Anharmonic zero-point energy of BrSO

In dimensionless normal coordinates q ∈ ℝ³, without rotational and Coriolis terms, model BrSO by H = Σωᵢ(pᵢ² + qᵢ²)/2 + V₃ + V₄ + 0.08Σqᵢ⁶, with pᵢ = −i∂ᵢ. In cm⁻¹, ω₁ = 1168 (O–S stretch), ω₂ = 396 (mixed) and ω₃ = 243 (mixed), and

V₃ = −68q₁³ + 31q₁q₂² − 54q₁q₂q₃ + 23q₁q₃² − 12q₂³ − 16q₂²q₃ − 5.2q₂q₃² − 6q₃³,
V₄ = 4.8q₁⁴ − 7.3q₁²q₂² + 13q₁²q₂q₃ − 6.1q₁²q₃² + 0.8q₂⁴ + 3q₂²q₃² + 0.46q₃⁴.

These are the leading terms, rounded, of a fit to B3LYP/def2-TZVPP gradients, and the sextic wall is added by hand. Bound the lowest eigenvalue E. All claims are about this model, not about experiment.

Bounds, including any figure marked "at least", are rounded outwards (lower ones down, upper ones up), and the threshold for t is rounded up. Widths and percentages come from the printed numbers.

The wall is needed. Without it, the potential along q = t(1, 0, 1) is 705.5t² − 51t³ − 0.84t⁴, negative beyond t = 11.7, so a wave packet moved out there has arbitrarily low energy.

The harmonic ground state has energy 903.5, plus ¾(4.8 + 0.8 + 0.46) + ¼(−7.3 − 6.1 + 3) = 1.945 from V₄ and 0.45 from the wall. So E ≤ 905.895. At second order, V₃'s mean slopes lower this by 75²/2336 + 20.6²/792 + 17²/486 = 3.538, and its three-quantum states by 1.591 (0.990 from q₁³). The result, 900.766, is no bound.

For polynomials Wᵢ(q), ‖(∂ᵢ + Wᵢ)ψ‖² ≥ 0 says that pᵢ² ≥ ∂ᵢWᵢ − Wᵢ². So E ≥ L if the potential plus Σωᵢ(∂ᵢWᵢ − Wᵢ²)/2 − L is a sum of squares. A semidefinite program finds W and a Gram matrix of size 20, which are then made exact and checked. The slack is the distance from L to the best upper bound, 900.849, relative to the 5.05 by which the harmonic state lies above that.

terms in Wᵢ | coefficients | L | slack | time
linear | 12 | 592.0 | 6120% | 100 ms
linear, and qᵢ², qᵢ³ | 18 | 827.7 | 1450% | 90 ms
any quadratic (without qᵢ³) | 30 | 764.9 | 2690% | 100 ms
cubic in qᵢ and one other mode | 48 | 881.5 | 383% | 100 ms
any cubic | 60 | 900.50 | 6.9% | 200 ms

Ritz's method gives E ≤ 902.40 with up to 2 quanta (10 states), 900.854 with up to 4 quanta (35 states) and 900.849 with up to 6 quanta (84 states). Up to 14 quanta change none of these digits.

The last certificate's largest terms are

W₁ ≈ 0.999q₁ − 0.058q₁² − 0.049 − 0.027q₂q₃ + 0.014q₂²
W₂ ≈ 0.999q₂ − 0.037q₁q₃ + 0.035q₁q₂ − 0.031 − 0.03q₂²
W₃ ≈ 0.999q₃ − 0.047 − 0.032q₁q₂ + 0.03q₁q₃ − 0.024q₃²

To first order, −68q₁³ calls for 3·(−68)/3504 = −0.058 as the coefficient of q₁² in W₁; the optimum has −0.058. The dual program is a relaxation: it minimizes the energy over moments of q that obey just these inequalities. The next table gives the fall in L when one Wᵢ alone is kept linear, and uncertified moments for linear W / cubic W / the best Ritz state.

mode | loss | ⟨q⟩ | ⟨q²⟩ | ⟨q⁴⟩
1 (1168) | 150 | −0.063 / 0.064 / 0.064 | 0.725 / 0.510 / 0.510 | 25.37 / 0.75 / 0.79
2 (396) | 13 | 0.016 / 0.051 / 0.051 | 1.148 / 0.506 / 0.505 | 40.88 / 0.77 / 0.77
3 (243) | 4.7 | 0.032 / 0.069 / 0.069 | 1.202 / 0.507 / 0.506 | 41.49 / 0.78 / 0.77

Of the first row's slack, the second row (one-mode terms) removes 76%, and the fourth (those and pairs of modes) 94%. For this model of BrSO, 900.50 ≤ E ≤ 900.849, a width of 0.039% of E. The harmonic value 903.5 is too high by at least 2.6, and the second-order one is not excluded. With the wall raised from 0.08, the same methods give [901.13, 901.80] (width 0.67) at 0.24 and [903.0, 905.0] (width 2.0) at 0.8.

Gaps and ratios use the printed bounds unless stated. Intermediate decimals and uncertified values are each rounded from full precision, but the second-order result uses the printed terms. The final lower bound is the row 'any cubic', and needs its whole certificate, not just the terms printed.